One electron on the bare nuclei of C₃H₇N (SMILES C=CNC)

The 11 nuclei of C₃H₇N are fixed by this idealized Z-matrix, in bohr and degrees:
C1
C2 C1 2.5
N3 C2 2.6 C1 126
C4 N3 2.75 C2 124 C1 −165
H5 C1 2.05 C2 121 N3 180
H6 C1 2.05 C2 122 N3 0
H7 C2 2.05 C1 120 H5 0
H8 N3 1.9 C2 115 C1 −10
H9 C4 2.05 N3 110 C2 −170
H10 C4 2.05 N3 111 C2 −50
H11 C4 2.05 N3 111 C2 70
One nonrelativistic electron in ℝ³ has H = −½Δ − Σ Zᵢ/rᵢ in atomic units. We enclose the deepest levels of this ion, C₃H₇N³¹⁺.

Bounds are rounded outwards (lower ones down, upper ones up). Percentages come from the printed numbers.

Near a nucleus Z, the other 10 attract by Φ + U₁ + U₂ + …, where the multipole Uₗ has the angular mean square (Mₗrˡ)²/(2l+1), so M₁ is the field. Its 1s level should be near e = −Z²/2 − Φ. Distances are shown rounded, but all sums use them unrounded.
C1: Φ = 6/2.5 + 7/4.54 + 6/7.05 + 2×1/2.05 + 1/3.95 + 1/4.89 + 1/8.49 + 1/7.72 + 1/7.66 ≈ 6.603, so e ≈ −24.603. The fields, 0.96 from C2, 0.34 from N3, 0.24 from H5, 0.24 from H6 and 6 more, combine to M₁ = 1.27; M₂ = 0.480 and M₃ = 0.225.
C2: Φ = 6/2.5 + 7/2.6 + 6/4.72 + 1/3.97 + 1/3.99 + 1/2.05 + 1/3.81 + 1/6.37 + 1/5.23 + 1/5.47 ≈ 8.146, so e ≈ −26.146. The fields, 1.0 from N3, 0.96 from C1, 0.27 from C4, 0.24 from H7 and 6 more, combine to M₁ = 0.846; M₂ = 0.625 and M₃ = 0.290.
N3: Φ = 6/4.54 + 6/2.6 + 6/2.75 + 1/6.38 + 1/5.13 + 1/3.91 + 1/1.9 + 1/3.95 + 2×1/3.98 ≈ 7.700, so e ≈ −32.200. The fields, 0.89 from C2, 0.79 from C4, 0.29 from C1, 0.28 from H8 and 6 more, combine to M₁ = 0.755; M₂ = 0.505 and M₃ = 0.253.
C4: Φ = 6/7.05 + 6/4.72 + 7/2.75 + 1/8.67 + 1/7.83 + 1/5.02 + 1/3.98 + 3×1/2.05 ≈ 6.824, so e ≈ −24.824. The fields, 0.93 from N3, 0.27 from C2, 0.24 from H9, 0.24 from H10 and 6 more, combine to M₁ = 1.15; M₂ = 0.300 and M₃ = 0.230.

Cutting space into disjoint balls and their exterior, with Neumann conditions, lowers every level. For a nucleus alone in a ball of radius d, the slopes of hydrogen's regular s and p solutions at Zd give floors, in units of Z²: N (d = 0.8) has its first two levels above −0.503×49 and −0.181×49; C (d = 0.9) has its first two levels above −0.504×36 and −0.183×36; H (d = 0.6) has no level under −2.557. In N3's ball the others attract by at most Σ Z/(distance − 0.8) ≈ 6/3.74 + 6/1.8 + 6/1.95 + 1/5.58 + 1/4.33 + 1/3.11 + 1/1.1 + 1/3.15 + 2×1/3.18, which rounds up to 10.7. The exterior's potential is harmonic, so it is lowest on some ball's surface. For each ball, here are that attraction, the floors under its first two levels, and the floor under the potential on its surface.
ball | others | first | second | surface
C1 | 9.4 | −27.6 | −16.0 | −16.1
C2 | 12.0 | −30.2 | −18.6 | −18.7
N3 | 10.7 | −35.4 | −19.6 | −19.5
C4 | 9.8 | −28.0 | −16.4 | −16.5
H8 (the worst H) | 11.8 | −14.4 | – | −13.5
So at most 4 levels lie under ρ = −19.6, set by N3's second level, and the ground energy is at least −35.4, against −512 for the united atom.

With that count, Temple's lower bound lies about σ²/(−19.6 − e) under the energy of a trial function with variance σ². A plain 1s has σ² ≈ M₁²/Z² + 9M₂²/2Z⁴ + 45M₃²/Z⁶. The factor 1 + Σ Uₗ(1/(lZ²) + r/((l+1)Z)), over l ≤ L, cancels those multipoles and gains about 9M₁²/4Z⁴ + 15M₂²/2Z⁶ + 525M₃²/8Z⁸.
C1: σ² ≈ 1.27²/36 + 0.480²/288 + 0.225²/1037 ≈ 0.046, and with every remainder bounded it is at most 0.047, costing 0.047/5.00 = 0.0094. Polarizing gains 0.0028 + 3.7×10⁻⁵ + 2.0×10⁻⁶, and leaves σ² ≤ 0.0013, 0.00017, 9.7×10⁻⁵ for L = 1, 2, 3.
C2: σ² ≈ 0.846²/36 + 0.625²/288 + 0.290²/1037 ≈ 0.021, and with every remainder bounded it is at most 0.022, costing 0.022/6.55 = 0.0034. Polarizing gains 0.0012 + 6.3×10⁻⁵ + 3.3×10⁻⁶, and leaves σ² ≤ 0.0016, 0.00015, 3.1×10⁻⁵ for L = 1, 2, 3.
N3: σ² ≈ 0.755²/49 + 0.505²/534 + 0.253²/2614 ≈ 0.012, and with every remainder bounded it is at most 0.013, costing 0.013/12.6 = 0.0010. Polarizing gains 0.00053 + 1.6×10⁻⁵ + 7.3×10⁻⁷, and leaves σ² ≤ 0.00053, 3.5×10⁻⁵, 4.5×10⁻⁶ for L = 1, 2, 3.
C4: σ² ≈ 1.15²/36 + 0.300²/288 + 0.230²/1037 ≈ 0.037, and with every remainder bounded it is at most 0.038, costing 0.038/5.22 = 0.0073. Polarizing gains 0.0023 + 1.4×10⁻⁵ + 2.1×10⁻⁶, and leaves σ² ≤ 0.00063, 0.00014, 6.9×10⁻⁵ for L = 1, 2, 3.

Lehmann's method treats the 4 functions together: if (H−λ)(H−ρ) is negative on the span of m of them, m levels lie between λ and ρ. Terms between sites are bounded by Cauchy–Schwarz. This and Ritz's upper bounds take 0.5 s of interval arithmetic. The table has each level's enclosure without polarization, its widths before rounding as L grows, and the best enclosure.
level | near | L=0 | widths at L=1, 2, 3 | best | width/Φ
1 | N3 | [−32.20054, −32.19956] | 4×10⁻⁵, 3×10⁻⁶, 4×10⁻⁷ | [−32.2001147, −32.2001143] | 5×10⁻⁶%
2 | C2 | [−26.1497, −26.1463] | 0.0002, 2×10⁻⁵, 6×10⁻⁶ | [−26.147657, −26.147650] | 9×10⁻⁵%
3 | C4 | [−24.8315, −24.8242] | 0.0001, 3×10⁻⁵, 1×10⁻⁵ | [−24.82663, −24.82661] | 0.0003%
4 | C1 | [−24.6125, −24.6031] | 0.0003, 3×10⁻⁵, 2×10⁻⁵ | [−24.60607, −24.60604] | 0.0005%

The C levels spread over at least 1.54, from C2 up to C1. To more digits C1's e is in [−24.6031741, −24.6031740], so level 4 lies between 0.00286 and 0.00290 below it. The balls' −35.4 was 9.9% too low.